Seven quantum particles joined as a network of 8 bonds: bounds from springs

Seven distinguishable particles of mass 1 move in the one-dimensional continuum at zero total momentum. They are bonded along 12, 13, 15, 16, 34, 36, 47, 67, and H = Σpᵢ²/2mᵢ + Σ_bonds v(r), with ħ = 1. Bound the ground-state energy E for v = ln r and v = r³.

Bounds are rounded outwards (lower ones down, upper ones up), and the constants in their formulas in the safe direction. Percentages come from the printed numbers.

If the kinetic energy is at least Σap², with each p conjugate to its bond, then E is at least the sum of the lowest levels e(a) of ap² + v. The naive split divides each particle's 1/2m equally among its bonds. Any springs kr²/2 on the bonds give a split that wastes nothing: if their ground state has ⟨r²⟩ = (1/2)D on a bond, then a = kD²/2 and p = Σₗ⟨rₗ·r⟩pₗ/⟨r²⟩ (optimized Hall–Post). In the tables D, a and e are rounded down in turn, and sums count each bond of a row. For k = 1 the normal modes' z = ω² solve (z − 1)(z² − 7z + 11)(z³ − 8z² + 16z − 7) = 0, and are 0.609, 1, 2.23, 2.38, 4.62, 5.16, so Σω = ΣD ≈ 9.237.
bonds | naive a | D | a
12, 15 | 1/8 + 1/2 = 5/8 | 1.304266 | 0.850554
13, 16 | 1/8 + 1/6 = 7/24 | 1.043026 | 0.543951
34, 67 | 1/6 + 1/4 = 5/12 | 1.158090 | 0.670586
36 | 1/6 + 1/6 = 1/3 | 1.031618 | 0.532117
47 | 1/4 + 1/4 = 1/2 | 1.194936 | 0.713936

For v = ln r, scaling gives e(a) ≥ −0.529838 + (ln a)/2. The best springs obey k ∝ 1/D, solved by iteration (0.06 s) and rounded.
bond | naive e | e at k = 1 | tuned k | D | a | e
12 (×2) | −0.7649 | −0.6108 | 0.66 | 1.58839 | 0.83258 | −0.6215
13 (×2) | −1.1460 | −0.8343 | 0.98 | 1.07004 | 0.56104 | −0.8189
34 (×2) | −0.9676 | −0.7297 | 0.84 | 1.25596 | 0.66252 | −0.7357
36 | −1.0792 | −0.8453 | 1 | 1.05180 | 0.55314 | −0.8260
47 | −0.8765 | −0.6984 | 0.79 | 1.32745 | 0.69603 | −0.7111
Summing over bonds gives E ≥ −7.7127 (naive), −5.8933 (k = 1) and −5.8893 (tuned k). Parabolas α + 3.62 kr²/2 that touch v lie above it, so envelope theory gives Σα + (1/2)Σω ≤ −8.4179 + 4.2023 × √3.62, and E ≤ −0.4224. A Gaussian with variances sD has ⟨H⟩ ≤ 1.0506/s + 4 ln s − 4.1562, so E ≤ −5.5039 at s = 0.263. Write it as exp(−ρ²/4s). Any function of this hyperradius ρ sees at most −0.70040∇² + 8 ln ρ − 10.619 in 6 dimensions, the operator that reproduces those terms, so E ≤ −5.6062.
Thus −5.8893 ≤ E ≤ −5.6062. Relative to ⟨T⟩ = 4, the three splits fall short by 53%, 7.2% and 7.1%, and the envelope misses by 130%. Tuning the springs closes 1% of the gap left at k = 1.

For v = r³, scaling gives e(a) ≥ 1.02294 a^(3/5). The best springs obey k ∝ √D, solved by iteration (0.06 s) and rounded.
bond | naive e | e at k = 1 | tuned k | D | a | e
12 (×2) | 0.7715 | 0.92826 | 1 | 1.307354 | 0.854587 | 0.93090
13 (×2) | 0.4884 | 0.70988 | 0.91 | 1.088393 | 0.538992 | 0.70599
34 (×2) | 0.6049 | 0.80486 | 0.95 | 1.189813 | 0.672436 | 0.80619
36 | 0.5291 | 0.70057 | 0.91 | 1.076472 | 0.527250 | 0.69672
47 | 0.6748 | 0.83569 | 0.97 | 1.217978 | 0.719483 | 0.83958
Summing over bonds gives E ≥ 4.9335 (naive), 6.42226 (k = 1) and 6.42246 (tuned k). Parabolas α + 2.03 kr²/2 that touch v lie below it, so envelope theory gives Σα + (1/2)Σω ≥ −1.0671 + 4.5086 × √2.03, and E ≥ 5.3566. A Gaussian with variances sD has ⟨H⟩ ≤ 1.12716/s + 16.4641 s^(3/2), so E ≤ 6.4580 at s = 0.291. Functions of its hyperradius see at most −0.751440∇² + 1.00088 ρ³ in 6 dimensions, so E ≤ 6.4445.
Thus 6.42246 ≤ E ≤ 6.4445. Relative to the best upper bound, the three splits fall short by 23%, 0.35% and 0.34%, and the envelope misses by 17%. Tuning the springs closes under 1% of the gap left at k = 1.